A waveguide of width 3 with two bulges

x | 0 | 3 | 6 | 12 | 14 | 15 | 18 | 22 | 25 | 26 | 32
ceiling | 3 | 4 | 2 | 0 | −1 | 0 | 1 | 2 | 1 | 0 | −5
floor | 0 | −2 | −4 | −3 | −3 | −2 | −3 | −4 | −5 | −6 | −8

Two hard walls run straight between these heights, and level beyond them. Bound the eigenvalues λₙ of −∇² below the continuum.

Bounds are rounded outwards (lower ones down, upper ones up), and all levels with the potential V are rounded down. Gaps and percentages come from the printed numbers.

The continuum's edge is π²/9 = 1.096623. A cross-section of width w costs at least V = π²/w², so the lowest level of −f″ + Vf is a lower bound. Trial states f(x) times the local transverse ground state instead see W = V + (π²(a² + ab + b²)/3 + (a − b)²/4)/w², where a and b are the floor's and ceiling's slopes. So every level of −f″ + Wf is an upper bound (Born–Huang).

x | w | a, b | Ww²
0 to 3 | 3 to 6 | −2/3, 1/3 | 10π²/9 + 1/4 = 11.22
3 to 6 | 6 | −2/3, −2/3 | 13π²/9 = 14.26
6 to 12 | 6 to 3 | 1/6, −1/3 | 37π²/36 + 1/16 = 10.21
12 to 14 | 3 to 2 | 0, −1/2 | 13π²/12 + 1/16 = 10.75
14 to 15 | 2 | 1, 1 | 2π² = 19.74
15 to 18 | 2 to 4 | −1/3, 1/3 | 28π²/27 + 1/9 = 10.35
18 to 22 | 4 to 6 | −1/4, 1/4 | 49π²/48 + 1/16 = 10.14
22 to 25 | 6 | −1/3, −1/3 | 10π²/9 = 10.97
25 to 26 | 6 | −1, −1 | 2π² = 19.74
26 to 32 | 6 to 3 | −1/3, −5/6 | 49π²/36 + 1/16 = 13.50

At the energy edge − κ², the solution that decays on the left starts with f′/f = κ. By Sturm, a level lies lower exactly if f has a node or ends with f′/f < −κ. In unit steps, integrate with each step's least V at κ = 0.87, and with its largest W at κ = 0.81. The integration carries unrounded values.

to x | w there | least V | f′/f | largest W | f′/f
1 | 4 | 0.617 | 0.625 | 1.246 | 0.882
2 | 5 | 0.395 | 0.421 | 0.701 | 0.619
3 | 6 | 0.274 | 0.247 | 0.449 | 0.388
4 | 6 | 0.274 | 0.144 | 0.396 | 0.246
5 | 6 | 0.274 | 0.067 | 0.396 | 0.161
6 | 6 | 0.274 | 4×10⁻⁶ | 0.396 | 0.099
7 | 11/2 | 0.274 | −0.067 | 0.337 | −0.007
8 | 5 | 0.326 | −0.086 | 0.408 | −0.040
9 | 9/2 | 0.395 | −0.035 | 0.504 | 0.023
10 | 4 | 0.487 | 0.109 | 0.638 | 0.204
11 | 7/2 | 0.617 | 0.330 | 0.833 | 0.468
12 | 3 | 0.806 | 0.571 | 1.134 | 0.749
13 | 5/2 | 1.097 | 0.809 | 1.721 | 1.085
14 | 2 | 1.579 | 1.076 | 2.689 | 1.476
15 | 2 | 2.467 | 1.435 | 4.935 | 2.109
16 | 8/3 | 1.388 | 1.069 | 2.587 | 1.493
17 | 10/3 | 0.888 | 0.804 | 1.455 | 1.061
18 | 4 | 0.617 | 0.609 | 0.931 | 0.775
19 | 9/2 | 0.487 | 0.474 | 0.634 | 0.553
20 | 5 | 0.395 | 0.361 | 0.501 | 0.397
21 | 11/2 | 0.326 | 0.255 | 0.406 | 0.258
22 | 6 | 0.274 | 0.149 | 0.335 | 0.117
23 | 6 | 0.274 | 0.071 | 0.305 | −0.022
24 | 6 | 0.274 | 0.004 | 0.305 | −0.169
25 | 6 | 0.274 | −0.063 | 0.305 | −0.378
26 | 6 | 0.274 | −0.139 | 0.548 | −0.431
27 | 11/2 | 0.274 | −0.240 | 0.446 | −0.748
28 | 5 | 0.326 | −0.334 | 0.540 | −2.360
29 | 9/2 | 0.395 | −0.418 | 0.666 | node
30 | 4 | 0.487 | −0.460 | 0.844 | –
31 | 7/2 | 0.617 | −0.356 | 1.102 | –
32 | 3 | 0.806 | 0.071 | 1.500 | –

The first ends above −0.87 with no node, so no level is below 0.3397. The second has a node, so λ₁ ≤ 0.4406. These and finer steps give these levels, where with V only the first is a bound:

step | levels with V | with W
1 | 0.3407, 0.3672, 0.5112, 0.5986, 0.7219, 0.8740, 0.9417 | 0.4337, 0.4898, 0.6841, 0.7656, 0.9228, 1.0835
1/4 | 0.3495, 0.3814, 0.5355, 0.6351, 0.7561, 0.9239, 0.9847 | 0.4201, 0.4661, 0.6496, 0.7117, 0.8738, 1.0163
1/32 | 0.3523, 0.3862, 0.5432, 0.6470, 0.7670, 0.9402, 0.9982 | 0.4165, 0.4601, 0.6404, 0.6979, 0.8607, 0.9980

Cutting off a lead 1.5 widths down with a Robin wall of coefficient κ leaves a tail that costs at least its threshold minus κ². So λₙ is at least the smaller of that and the cut region's n-th level, which finite elements bound by Lehmann–Goerisch. The same functions, with tails that decay at the rate κ, give upper bounds. Binding is the edge minus the upper bound.

n | κ | lower | upper | binding/edge | gap/binding
1 | 0.83 | 0.407471 | 0.407473 | 62.8% | 0.00029%
2 | 0.8064 | 0.446128 | 0.446129 | 59.3% | 0.00015%
3 | 0.6963 | 0.611622 | 0.611624 | 44.2% | 0.00041%
4 | 0.6578 | 0.663725 | 0.663726 | 39.5% | 0.00023%
5 | 0.5375 | 0.807576 | 0.807578 | 26.4% | 0.00069%
6 | 0.3891 | 0.945131 | 0.945134 | 13.8% | 0.0020%
7 | 0.2472 | 1.03545 | 1.03547 | 5.58% | 0.033%

Neumann cuts at x = 0 and 32 leave level 8 at or above 1.220, so exactly seven levels lie below the edge. Of the binding energies of the first seven, in steps of 1/32, V gives 108%, 109%, 114%, 104%, 114%, 103% and 161%, and W gives 99%, 98%, 94%, 92%, 82%, 65% and nothing.